Bottom of the lowest band, from local energies, in a tetragonal lattice with space group P4/mnc

A particle in the infinite continuum has H = −∇² + V, where

V = 0.5 C₁ + 0.3 C₂
C₁ = cos x cos z + cos y cos z
C₂ = sin 2x sin y − sin x sin 2y

The coordinates are the phases bᵢ·r of the cell's reciprocal basis, so ∇² = ∂x² + ∂y² + 0.25∂z², with energies in units of ħ²b₁²/2m. Reciprocal vectors G = (h, j, l) have integer entries, and |G|² = h² + j² + 0.25l². Bound the least energy E₀, which is measured from V's mean.

Bounds are rounded outwards (lower ones down, upper ones up). Percentages come from the printed numbers.

Term by term V ≥ −(0.5×2 + 0.3×2) = −1.6, and subdividing the cell proves V ≥ v = −1.01. To improve on E₀ ≥ −1.01, write H = (∇ + ∇S)†·(∇ + ∇S) + ε, with S real and periodic. Here ε = V + ∇²S − |∇S|² is the local energy of exp(−S). The first term is nonnegative and annihilates exp(−S), so min ε ≤ E₀ ≤ max ε (Barta).

Build S from C₁ and C₂. Each symmetrized wave C below has −∇²C = tC, so its coefficient in ∇Cᵢ·∇Cⱼ is that in CᵢCⱼ times (tᵢ + tⱼ − t)/2.

wave | t | size at most
C₁ | 1.25 | 2
C₂ | 5 | 2
C₃ = cos 2z | 1 | 1
C₄ = cos x cos y | 2 | 1
C₅ = cos x cos y cos 2z | 3 | 1
C₆ = cos 2x + cos 2y | 4 | 2
C₇ = cos 2x cos 2z + cos 2y cos 2z | 5 | 2
C₈ = cos 3x cos y + cos x cos 3y | 10 | 2
C₉ = sin 3x sin y cos z − sin x sin 3y cos z | 10.25 | 2
C₁₀ = cos 4x + cos 4y | 16 | 2
C₁₁ = cos 3x cos 3y | 18 | 1
C₁₂ = cos 4x cos 2y + cos 2x cos 4y | 20 | 2

C₁² = 1/2 + (1/2) C₃ + C₄ + C₅ + (1/4) C₆ + (1/4) C₇, so |∇C₁|² = 5/8 + (3/8) C₃ + (1/4) C₄ − (1/4) C₅ − (3/16) C₆ − (5/16) C₇
C₁C₂ = (1/2) C₉, so ∇C₁·∇C₂ = −C₉
C₂² = 1/2 − (1/2) C₄ − (1/4) C₆ + (1/2) C₈ − (1/4) C₁₀ − (1/2) C₁₁ + (1/4) C₁₂, so |∇C₂|² = 5/2 − 2 C₄ − (3/4) C₆ + (3/4) C₁₀ + 2 C₁₁ − (5/4) C₁₂

For S = s₁C₁ + s₂C₂, ε has mean −0.625 s₁² − 2.5 s₂², and its terms include C₁ times 0.5 − 1.25 s₁ and C₂ times 0.3 − 5 s₂.

The coefficients 0.4 and 0.06 would make ∇²S cancel V. Taking just that, S = 0.4 C₁ + 0.06 C₂ gives
ε = −0.109 − 0.06 C₃ − 0.0328 C₄ + 0.04 C₅ + 0.0327 C₆ + 0.05 C₇ + 0.048 C₉ − 0.0027 C₁₀ − 0.0072 C₁₁ + 0.0045 C₁₂.
The waves add up to at most 0.4158 in size, so E₀ ≥ −0.525.

Tuned for the true minimum, S = 0.32 C₁ + 0.049 C₂ gives
ε = −0.0700025 + 0.1 C₁ + 0.055 C₂ − 0.0384 C₃ − 0.020798 C₄ + 0.0256 C₅ + 0.02100075 C₆ + 0.032 C₇ + 0.03136 C₉ − 0.00180075 C₁₀ − 0.004802 C₁₁ + 0.00300125 C₁₂.
Subdivision proves −0.264 ≤ ε ≤ 0.21 everywhere.

Since min ε is concave in S, it can be maximized numerically, and then proved by subdivision. The listed waves join S in order of their terms' sizes in the last ε above. The shortfall is measured from the upper end of −0.111546 ≤ E₀ ≤ −0.111545, which Ritz's method and a Schur complement give in 515 fully symmetric functions (the ground state is positive, so it has that symmetry).

waves in S | rounded coefficients of C₁, C₂ | E₀ ≥ | relative shortfall | time
C₁ and C₂ | 0.32, 0.049 | −0.264 | 137% | 60 ms
+ C₇, C₉ | 0.37, 0.056 | −0.188 | 69% | 0.1 s
+ C₃, C₅, C₆ | 0.38, 0.058 | −0.150 | 34% | 0.4 s
+ C₄, C₈, C₁₀, C₁₁, C₁₂ | 0.39, 0.059 | −0.136 | 22% | 2.2 s
+ 12 more from the previous row's ε | 0.40, 0.059 | −0.1163 | 4.3% | 0.9 s
+ 24 more from the previous row's ε | 0.40, 0.059 | −0.11210 | 0.50% | 1.8 s

Add one wave to C₁ and C₂ and optimize again, for six of the ten others. C₃ with a rounded coefficient of −0.048 gives E₀ ≥ −0.220 (removing 29% of the shortfall), C₆ with 0.0083 gives −0.223 (27%) and C₇ with 0.012 gives −0.211 (35%). C₄, C₅ and C₉ each remove little or nothing.

Second-order perturbation theory gives −0.5²×(1/2)/1.25 − 0.3²×(1/2)/5 ≈ −0.1090, which is provably too high, by about 2.3% of |E₀|.